The 2pσ level of NHe⁸⁺ at R = 2.5 bohr

An electron in ℝ³ has H = −½Δ − 7/r_A − 2/r_B in atomic units, with A and B fixed 2.5 apart. In ξ = (r_A+r_B)/2.5 and η = (r_B−r_A)/2.5, 2pσ has axial angular momentum m = 0, no node in ξ and one node in η. We enclose the 2pσ eigenvalue E.

Bounds are rounded outwards (lower ones down, upper ones up). Gaps and percentages come from the printed numbers, unless stated otherwise.

At R = 0 the level is the 2p state of charge 9, at −81/8. 1sσ and 2pσ never cross, so at large R they end at −49/2 (n = 1 on A) and −49/8 (n = 2 on A), 2pσ with parabolic numbers n₁ = 0, n₂ = 1. The multipole series −49/8 − 2/R − 6/(7R²) − 12/(49R³) estimates −7.078, without proof.

With E = −(8/25)p², 2r_Ar_B(H−E) splits into
X = −∂(ξ²−1)∂ + p²(ξ²−1) − 22.5ξ on ξ > 1 and Y = −∂(1−η²)∂ + p²(1−η²) − 12.5η on |η| < 1.
Let α be X's lowest eigenvalue, and β Y's second. Both grow with p, and they cancel at the p of 2pσ. So any p and λ with α ≥ λ ≥ −β prove E ≥ −(8/25)p², and the reverse inequalities prove the reverse.

For a lower bound take p = 4.72 and λ = −14.6, and put ν = 22.5/2p = 1125/472 and x = 9.44(ξ−1). Expand in Laguerre functions, f = e^(−x/2) Σ cₖLₖ(x). X is the diagonal 18.88(k+1/2) − ν(ν−1) − 22.5, plus D†D with D = x d/dx + x/2 − 653/472. D†D is a sum of squares that link neighbouring k. Dropping the squares that reach k ≥ 2 can only lower X + 14.6. It leaves a diagonal tail ≥ 36.0 and this form, exact in the proof and rounded here:
−1.757c₀² + 17.12c₁² + (1.383c₀ + c₁)².
Gaussian elimination, here and below on the exact form, gives the pivots 0.157 (c₀), 5.89 (c₁). Each negative one counts an eigenvalue under λ, and with no negative pivot, α ≥ −14.6.

On series Σ (2l+1)uₗPₗ(η) of Legendre polynomials, Y − 14.6 has the form Σ [(2l+1)(l²+l−27.1)uₗ² + 12.5(l+1)(uₗ−uₗ₊₁)² + 22.2784(l+1)(l+2)(uₗ−uₗ₊₂)²/(2l+3)]. Dropping the squares that reach l ≥ 9 leaves a tail ≥ 62.9 and this symmetric 9×9 band matrix:
l | diagonal | to l+1 | to l+2 | pivot
0 | 0.2523 | −12.5 | −14.85 | 0.252
1 | −11.07 | −25 | −26.73 | −630
2 | 10.04 | −37.5 | −38.19 | 54.1
3 | 58.04 | −50 | −49.51 | 58.7
4 | 147.6 | −62.5 | −60.76 | 71.4
5 | 290.9 | −75 | −71.98 | 86.4
6 | 500.1 | −87.5 | −83.17 | 127
7 | 693.0 | −100 | – | 228
8 | 946.5 | – | – | 620
With one negative pivot, β ≥ 14.6 and E ≥ −(8/25)(4.72)² ≥ −7.130.

For an upper bound keep every square, but set the coefficients with k ≥ 2 or l ≥ 9 to zero, which can only raise α and β. At p = 4.7, λ = −14.57 and ν = 225/94, X + 14.57 gives
−1.866c₀² + 16.93c₁² + (1.394c₀ + c₁)² + (0.3936c₁)²,
which is about −0.75 at (c₀, c₁) = (9, −1), so α < −14.57. Y − 14.57 gives Σ [(2l+1)(l²+l−27.07)uₗ² + 12.5(l+1)(uₗ−uₗ₊₁)² + 22.09(l+1)(l+2)(uₗ−uₗ₊₂)²/(2l+3)]:
l | diagonal | to l+1 | to l+2 | pivot
0 | 0.1567 | −12.5 | −14.73 | 0.157
1 | −11.20 | −25 | −26.51 | −1009
2 | 9.745 | −37.5 | −37.87 | 53.2
3 | 57.61 | −50 | −49.09 | 57.6
4 | 147.0 | −62.5 | −60.25 | 69.0
5 | 290.2 | −75 | −71.37 | 77.2
6 | 499.3 | −87.5 | −82.47 | 72.7
7 | 786.4 | −100 | – | −103
8 | 1163 | – | – | 2455
With 2 negative pivots, β < 14.57 and E < −7.068.

Keeping N Laguerre and L Legendre terms, and tuning p, gives these bounds on E. The spreads are the distances between the two bounds on α, and on β, at the true p.
N | L | α spread | β spread | lower | upper | gap/(−E) | time
0 | 0 | – | – | −86.0 | none | – | 5 ms
2 | 3 | 0.0009 | 20 | −42.3 | −5.0 | 526% | 7 ms
2 | 5 | 0.0009 | 5 | −8.79 | −6.52 | 32% | 8 ms
2 | 7 | 0.0009 | 0.8 | −7.39 | −7.05 | 4.8% | 7 ms
2 | 9 | 0.0009 | 0.02 | −7.0957 | −7.0891 | 0.093% | 7 ms
2 | 11 | 0.0009 | 0.0001 | −7.09001 | −7.08960 | 0.0058% | 6 ms
3 | 13 | 8×10⁻⁷ | 3×10⁻⁷ | −7.08964631 | −7.08964585 | 6.5×10⁻⁶% | 8 ms
The first row, with no squares, solves 2p + 11.25/p − 126.5625/p² = 33. With long cuts but one whole group of squares omitted, the bound is −37.7 without p²(1−η²) (432% too low), −26.4 without 12.5(1−η) (272% too low) and −7.73 without D†D (9.0% too low). The estimate −7.078 was 0.16% too high.

Uncertified, the eigenfunctions of X and Y for 2pσ have ⟨ξ⟩ = 1.124, ⟨ξ²⟩ = 1.278, ⟨η⟩ = 0.625 and ⟨η²⟩ = 0.463. So ⟨1/r_A⟩ = (4/5)(1.124 + 0.625)/(1.278 − 0.463) = 1.72, ⟨1/r_B⟩ = (4/5)(1.124 − 0.625)/(1.278 − 0.463) = 0.490. Their unrounded values give ⟨−½Δ⟩ = 5.90 and, by the virial theorem, dE/dR = 0.48.

Changing the number of ξ nodes from 0, cuts that reach a gap of 0.01% before rounding give:
level | ξ, η nodes | p | N | L | E
2pσ | 0, 1 | 4.7 | 2 | 11 | [−7.0901, −7.0896]
3pσ | 1, 1 | 3.3 | 4 | 9 | [−3.4669, −3.4667]
4pσ | 2, 1 | 2.5 | 5 | 8 | [−2.0711, −2.0709]
5pσ | 3, 1 | 2.1 | 6 | 8 | [−1.3774, −1.3772]
6pσ | 4, 1 | 1.8 | 8 | 8 | [−0.98189, −0.98187]
Written as −81/(2(n−δ)²), their midpoints have the quantum defects δ ≈ −0.390, −0.418, −0.422, −0.423 and −0.422.